Certified correlations of a spin-½ Heisenberg strip with two sites, one triangle and one square per cell

Each cell n ∈ ℤ has spins aₙ and bₙ of length ½ (ħ = 1), and

H = Σₙ [aₙ·bₙ + bₙ·aₙ₊₂ + aₙ·aₙ₊₁ + bₙ·bₙ₊₂].

Bound the mean of O = bₙ·aₙ₊₁, averaged over n, in every ground state, and then other correlations.

Bounds, including those on probabilities, are rounded outwards (lower ones down, upper ones up). Widths and probabilities come from the printed bounds.

The spectrum of O runs from −0.75 to 0.25. A matrix-product state of bond dimension χ = 48 has energy at most U = −0.9926 per cell. A ground state of H is a trial state for H + tΣₙO, so if that operator's energy is at least L(t), then t⟨O⟩ ≥ L(t) − U.

For t = 2, that operator is the sum of the translates of

K = 0.7 a₂·b₂ + 0.3 a₃·b₃ + b₁·a₃ + a₂·a₃ + b₁·b₃ + 1.6 b₁·a₂ + 0.4 b₂·a₃.

The sectors of K begin at −1.7372 for total spin ½, −1.127 for 3/2 and 1.5 for 5/2. So ⟨O⟩ ≥ (−1.738 + 0.9926)/2 ≥ −0.373.

Averaged over translations, any state's density matrix on the consecutive sites a₁, b₁, a₂, b₂, a₃, b₃, a₄, b₄, a₅, b₅ (written a₁…b₅) has equal marginals on its first and last eight spins. Minimizing the energy over all such matrices, at round values of t picked with hindsight from the optimization below, gives:

t | L(t) | ⟨O⟩
−2 | −1.418 | ≤ 0.213
−1 | −1.182 | ≤ 0.190
−0.5 | −1.099 | ≤ 0.213
0.5 | −1.035 | ≥ −0.085
1 | −1.073 | ≥ −0.081
2 | −1.610 | ≥ −0.309

With t optimized for each side, and shown rounded, the interval closes as follows. Each row rests on separate certificates, which are not printed. At infinite t, H drops out, which leaves a bound on O alone, such as an end of its spectrum. Widths are fractions of the operator's spectral range.

best cluster tried of each length, by L(0) | L(0) | best t (lower, upper) | ⟨O⟩ | width | time
b₁…b₃ | −1.50001 | 1.65, −∞ | −0.332 to 0.25 | 58% | 0.07 s
a₁…b₃ | −1.25001 | 1.56, −∞ | −0.257 to 0.25 | 51% | 0.09 s
a₁…a₄ | −1.25001 | 1.607, −2.8 | −0.246 to 0.236 | 48% | 0.1 s
a₁…b₄ | −1.25001 | 1.63, −2.3 | −0.245 to 0.223 | 47% | 0.2 s
b₁…b₅ | −1.065 | 0.856, −0.94 | −0.090 to 0.194 | 28% | 0.3 s
a₁…b₅ | −1.049 | 0.735, −0.85 | −0.072 to 0.185 | 26% | 1 s

Without any U, a₁…b₅ allows −0.75 to 0.25; with U = −0.62499 (χ = 1), −0.393 to 0.25; with U = −0.813 (χ = 2), −0.245 to 0.25; with U = −0.91 (χ = 4), −0.162 to 0.25; with U = −0.961 (χ = 8), −0.111 to 0.221.

The same method bounds other means. The last two columns, from the density matrix that gives L(0) and from the trial state, are uncertified.

operator | spectral range | proved on a₁…b₅ | width | at L(0) | trial state
aₙ·bₙ | 1 | −0.334 to 0.041 | 38% | −0.104 | −0.143
bₙ·aₙ₊₂ | 1 | −0.345 to 0.044 | 39% | −0.104 | −0.143
aₙ·aₙ₊₁ | 1 | −0.466 to −0.295 | 17% | −0.423 | −0.386
bₙ·bₙ₊₂ | 1 | −0.499 to −0.126 | 37% | −0.418 | −0.320
bₙ·aₙ₊₁ | 1 | −0.072 to 0.185 | 26% | 0.068 | 0.077
bₙ·bₙ₊₁ | 1 | −0.183 to 0.070 | 25% | −0.021 | −0.007
aₙ·bₙ₊₁ | 1 | −0.103 to 0.169 | 27% | 0.050 | 0.055
aₙ·aₙ₊₂ | 1 | 0.021 to 0.25 | 23% | 0.195 | 0.165
aₙ·bₙ₊₂ | 1 | −0.226 to 0.118 | 34% | −0.036 | −0.025

These averages over n have consequences. The spins aₙ and aₙ₊₁ are entangled for at least some n, as −0.295 < −0.25, the limit for separable states, and form a singlet with mean probability 54.5 to 71.6%. The signs of ⟨aₙ·bₙ⟩, ⟨bₙ·aₙ₊₂⟩, ⟨bₙ·aₙ₊₁⟩, ⟨bₙ·bₙ₊₁⟩, ⟨aₙ·bₙ₊₁⟩ and ⟨aₙ·bₙ₊₂⟩ stay open.